Weighted clusters for the SU(3) Heisenberg model on a bond-depleted face-centred cubic lattice, J = (0.5, 0.5, 0.8, 1)

SU(3) spins, each with three colours, sit on an infinite face-centred cubic lattice with 2/9 of its bonds removed. Its 3D cell has three sites (A1, A2, B), and A2(1,0,0) is A2 shifted by (1,0,0) cells. Each cell's 14 bonds form four symmetry classes:
class 1, J₁ = 0.5: A1–A2, A1–A2(1,0,0), A1–A2(0,1,0), A1–A2(1,1,0) (making sheets)
class 2, J₂ = 0.5: A1–B, A1–B(−1,1,0), A2–B(−1,0,1), A2–B(0,1,1) (making sheets)
class 3, J₃ = 0.8: B–B(1,0,0), B–B(0,1,0) (making sheets)
class 4, J₄ = 1: A1–A1(1,0,0), A1–A1(0,1,0), A2–A2(1,0,0), A2–A2(0,1,0) (making sheets)
H = Σ J Pᵢⱼ counts each bond once. Pᵢⱼ swaps two sites' colours. Bound the ground-state energy per site, e.

Bounds are rounded outwards (lower ones down, upper ones up). Unless stated otherwise, gaps and percentages come from the printed numbers.

Let p₁, p₂, p₃, p₄ be the means of ⟨P⟩ over each class. Then e = (2/3)p₁ + (2/3)p₂ + (8/15)p₃ + (4/3)p₄. The contents of Young diagrams with at most three rows show 4p₃ ≥ −2 on a four-arm star (B, B(1,0,0), B(−1,0,0), B(0,1,0), B(0,−1,0)), 2p₂ + 4p₄ ≥ −2 on a six-arm star (A1, B, A1(1,0,0), A1(−1,0,0), A1(0,1,0), A1(0,−1,0), B(−1,1,0)), 4p₁ + 4p₄ ≥ −2 on an eight-arm star and 4p₂ + 4p₃ ≥ −2 on an eight-arm star. Multiplying by 0.05, 1/6, 1/6 and 1/12 and summing gives e ≥ −0.9334.

Any state bounds e from above. These repeat a unit along the given cell vectors, perhaps with commuting or disjoint gates on top, so that interval arithmetic can evaluate them on the infinite lattice.
optimized unit | repeated by | e ≤
twelve unentangled spins | (1,1,2) (1,1,0) (1,−1,0) | 0.1482
one 10-site and one 8-site cluster | (2,1,0) (2,−2,0) (1,0,1) | −0.0977
one 10-site and one 8-site cluster joined by six 3-site gates | (2,1,0) (2,−2,0) (1,0,1) | −0.2246

For Anderson's cluster bound, spread one cell's total couplings, 2 for p₁, 2 for p₂, 1.6 for p₃ and 4 for p₄, over the matching terms in a cluster, to make an operator W. Averaged over its symmetry copies, ⟨W⟩ = 3e in the ground state, so e ≥ λ/3 for its lowest eigenvalue λ. The weights can be tuned, and other terms added with weights that cancel over equivalent places, since neither changes that average. These are four of 28 clusters tried with tuned weights, each the best trade-off of bound and simplicity in its size range, except III, picked as a weaker contrast:
I, a square with three of its 23 neighbours: A1, B, B(−1,0,0), B(−1,1,0), A2, A1(−1,0,0), A1(0,−1,0)
II, a square with five of its 24 neighbours: A1, B, B(1,0,0), A1(1,0,0), A1(1,−1,0), A2(1,0,0), A1(0,−1,0), A2(1,1,0), A2(2,0,0)
III, A1 with six of its ten neighbours and two further sites: A1, A2, A2(1,1,0), A2(1,0,0), A2(0,1,0), B, B(−1,1,0), B(−1,0,0), B(0,1,0)
IV, A1 with eight of its ten neighbours and two further sites: A1, A2, A2(1,1,0), B, B(−1,1,0), B(−1,0,0), B(0,1,0), A1(1,0,0), A1(−1,0,0), A1(0,1,0), A1(0,−1,0)

The table has certified lower bounds on e, with the number of free weights in brackets. The gap is from a row's best bound to the best trial state's energy, relative to 1.2913, that state's depth below the infinite-temperature energy 16/15.
cluster | sites | bonds by class | equal weights | tuned weights | added pair terms | added three-site terms | gap | seconds
I | 7 | 3+4+2+2 | −1.5135 | −1.4740 (2) | −1.4690 (3) | −1.4687 (5) | 96% | 0.2
II | 9 | 8+3+1+6 | −1.3721 | −1.1821 (14) | −1.1599 (23) | −1.1095 (65) | 69% | 2
III | 9 | 4+2+4+4 | −1.3380 | −1.3380 (1) | −1.3249 (4) | −1.3238 (7) | 85% | 0.6
IV | 11 | 6+6+4+4 | −1.1250 | −0.8833 (2) | −0.8777 (5) | not run | 51% | 7
On IV, tuned weights close 27% of the gap from −1.1250 and added pair terms 0.62%.

Number the sites of IV from 1 to 11. Each row's terms share its weight evenly.
for | terms | equal weight | mean in a ground state of that W | tuned weight
p₁ | 1–2, 1–3 | 2/3 | 0.052 | 1.985
p₁ | 2–9, 2–11, 3–8, 3–10 | 4/3 | −0.484 | 0.015
p₂ | 1–4, 1–5 | 2/3 | 0.122 | 1.667
p₂ | 6–9, 6–11, 7–8, 7–10 | 4/3 | −0.281 | 0.333
p₃ | 4–6, 4–7, 5–6, 5–7 | 1.6 | −0.435 | 1.6
p₄ | 1–8, 1–9, 1–10, 1–11 | 4 | −0.444 | 4
Equal weights let p₁ be −0.484 on 2–9 but 0.052 on the equivalent 1–2. Tuning gives these two terms the weights 0.0038 and 0.99, and both means become −0.302 in a mixture of the tuned W's lowest states. For the Young diagrams [5,4,2], [6,3,2], [5,3,3], [4,4,3], [7,2,2], W's lowest levels are −2.6497, −2.6495, −2.6494, −2.6375, −2.6234, and no other sector goes below the least of them. With these rounded weights, interval Cholesky factorization proves W ≥ −2.6498, so e ≥ −0.8833.

That optimum still tells apart operators that the lattice makes equivalent. Added terms equalize the sets (a), (b) and (c) in turn.
set | added terms | mean just before its turn | weight
(a) | P on 4–5 | 0.972 | 0.01
(a) | P on 6–7 | −0.426 | −0.01
(b) | P on 1–6, 1–7 | 0.679 | 0.086
(b) | P on 4–8, 4–11, 5–9, 5–10 | 0.478 | −0.086
(c) | P on 2–3 | 0.517 | −0.037
(c) | P on 8–10, 9–11 | 0.784 | 0.037
The six earlier weights are now 1.85, 0.15, 1.65, 0.35, 1.6, 4. With this rounding, W ≥ −2.6340, so e ≥ −0.8780, a gain of 0.0053. With unrounded weights, the three steps bring 48%, 35% and 17% of the gain. The table's −0.8777 comes from a separate certificate, with the weights tuned to seven decimals.

The best lower bound is the table's entry for IV with added pair terms, whose certificate isn't printed. So −0.8777 ≤ e ≤ −0.2246, which is 0.3728 to 1.0259 below the unentangled state's 0.1482.
uncertified mean | optimum of cluster IV | best trial state | difference × coefficient in e
p₁ | −0.3024 | 0.2356 | 0.3587
p₂ | −0.0658 | 0.1095 | 0.1169
p₃ | −0.4508 | −0.2520 | 0.1060
p₄ | −0.2939 | −0.2402 | 0.0716
The last column adds up to 0.6532, which differs from cluster IV's gap of 0.6531 owing to rounding.

Retuning cluster II, without added terms, at other values of J₁ gives these bounds, beside its uncertified means:
J₁ | e ≥ | p₁ | p₂ | p₃ | p₄
−0.1 | −1.3282 | 0.36 | −0.32 | −0.75 | −0.50
0.1 | −1.2402 | 0.27 | −0.31 | −0.76 | −0.50
0.3 | −1.1952 | 0.10 | −0.22 | −0.82 | −0.49
0.7 | −1.1794 | 0.0001 | −0.12 | −0.88 | −0.47
0.9 | −1.1893 | −0.12 | −0.13 | −0.91 | −0.36
1.3 | −1.2756 | −0.20 | −0.16 | −0.92 | −0.25
Used as a trial state at another J₁, the original ground state has energy e + ((4/3)p₁)(J₁ − 0.5), which can't be below that row's bound. Since e ≤ −0.2246, J₁ = 1.3 gives p₁ ≥ (−1.2756 + 0.2246)/(16/15) ≥ −0.986.